Quantum Max Cut on a graph with 7 vertices and 13 edges

On 7 qubits, hᵢⱼ = (1 − SWAPᵢⱼ)/2 projects on a singlet. Bound the top eigenvalue λ of Σ hᵢⱼ over the 13 edges 1–2, 1–4, 2–3, 2–4, 2–5, 2–6, 2–7, 3–4, 4–5, 4–6, 4–7, 5–6, 6–7.

Bounds are rounded outwards (lower ones down, upper ones up). Percentages come from the printed bounds, and the share of λ that the matching achieves is rounded down.

Any state's score bounds λ from below. A maximum cut, {1,3,5,6,7} | {2,4}, misses 2–4, 5–6, 6–7, and scores 10/2 as a product state. Singlets on the matching 1–4, 2–7, 5–6 leave 1/4 on the other edges, and score 3 + 10/4 = 5.5.

From above, a star of d edges has Σh ≤ (d+1)/2, so the positive parts of 2⟨h⟩ − 1 form a fractional matching. Its dual, yᵢ + yⱼ ≥ 1 with y = 1 on {2,4,6} (0 elsewhere), gives λ ≤ (13 + 3)/2 = 8.

Squares of Hermitian operators are nonnegative, and expand by h² = h and {hᵢⱼ, hᵢₖ} = (hᵢⱼ + hᵢₖ − hⱼₖ)/2. Images are under the 8 symmetries generated by (1 3), (5 7) and (2 4).
  (4 − 2(h₁₂ + h₂₃ + h₂₄) − (h₂₅ + h₂₆ + h₂₇))² ≤ 16 − 5(h₁₂ + h₂₃ + h₂₄) − 3(h₂₅ + h₂₆ + h₂₇) − 2(h₁₄ + h₃₄) − (h₄₅ + h₄₆ + h₄₇) − 0.5(h₅₆ + h₆₇) (non-edges dropped), weight 5, 2 images
  (4 − 2(h₁₂ + h₂₃ + h₂₄) − (h₂₅ + h₂₇))² = 16 − 6(h₁₂ + h₂₃ + h₂₄) − 3.5(h₂₅ + h₂₇) − 2(h₁₃ + h₁₄ + h₃₄) − (h₁₅ + h₁₇ + h₃₅ + h₃₇ + h₄₅ + h₄₇) − 0.5h₅₇, weight 2, 2 images
  (9 − 4(h₁₂ + h₂₃) − 5h₂₄ − 3(h₂₅ + h₂₇) − h₂₆)² ≤ 81 − 24(h₁₂ + h₂₃) − 27.5h₂₄ − 19.5(h₂₅ + h₂₇) − 7.5(h₂₆ + h₄₅ + h₄₇) − 10(h₁₄ + h₃₄) − 2.5h₄₆ − 1.5(h₅₆ + h₆₇) (non-edges dropped), weight 5, 2 images
  (5 − 2(h₂₆ + h₄₆) − 3(h₅₆ + h₆₇))² = 25 − 8(h₂₆ + h₄₆) − 10.5(h₅₆ + h₆₇) − 2h₂₄ − 3(h₂₅ + h₂₇ + h₄₅ + h₄₇) − 4.5h₅₇, weight 19
The weighted sum is ≥ 0, with constant 2×5×16 + 2×2×16 + 2×5×81 + 19×25 = 1509. Dropping non-edges, each coefficient of −h should reach 221:
  1–2, 1–4, 2–3, 3–4: 5×5 + 5×2 + 2×6 + 2×2 + 5×24 + 5×10 = 221
  2–4: 2×5×5 + 2×2×6 + 2×5×27.5 + 19×2 = 387
  2–5, 2–7, 4–5, 4–7: 5×3 + 5×1 + 2×3.5 + 2×1 + 5×19.5 + 5×7.5 + 19×3 = 221
  2–6, 4–6: 5×3 + 5×1 + 5×7.5 + 5×2.5 + 19×8 = 222
  5–6, 6–7: 2×5×0.5 + 2×5×1.5 + 19×10.5 = 219.5, short by 1.5 each
Since h ≤ 1, λ ≤ (1509 + 3)/221 < 6.8417.

Diagonalization certifies 6.49999 ≤ λ ≤ 6.50001. Measured from the lower end, the stars are 23% off and these squares 5.3%. At level k of a hierarchy, a semidefinite program finds the best sum of squares of degree-k polynomials in Paulis or swaps:
  Pauli level 1 (9 moments): λ ≤ 8.8751, 37% off
  swap level 1 (36 moments): λ ≤ 6.50001, <0.001% off
  Pauli level 2 (36 moments): λ ≤ 6.50001, <0.001% off
  swap level 2 (59 moments, 0.2 s): λ ≤ 6.50001, <0.001% off

Total spin 7/2 scores 0. For each lower total spin S, the top eigenvalue, and its bound from swap level 1 with ⟨hS²⟩ = S(S+1)⟨h⟩ imposed:
  S = 5/2, irrep [6,1], dimension 7 − 1 = 6: 3.5; bound 3.501
  S = 3/2, irrep [5,2], dimension 21 − 7 = 14: 6; bound 6.001
  S = 1/2, irrep [4,3], dimension 35 − 21 = 14: 6.5; bound 6.501
Only S = 1/2 has a bound reaching λ.

By the printed squares alone, the matching achieves 5.5/6.8417 ≥ 80.3% of λ.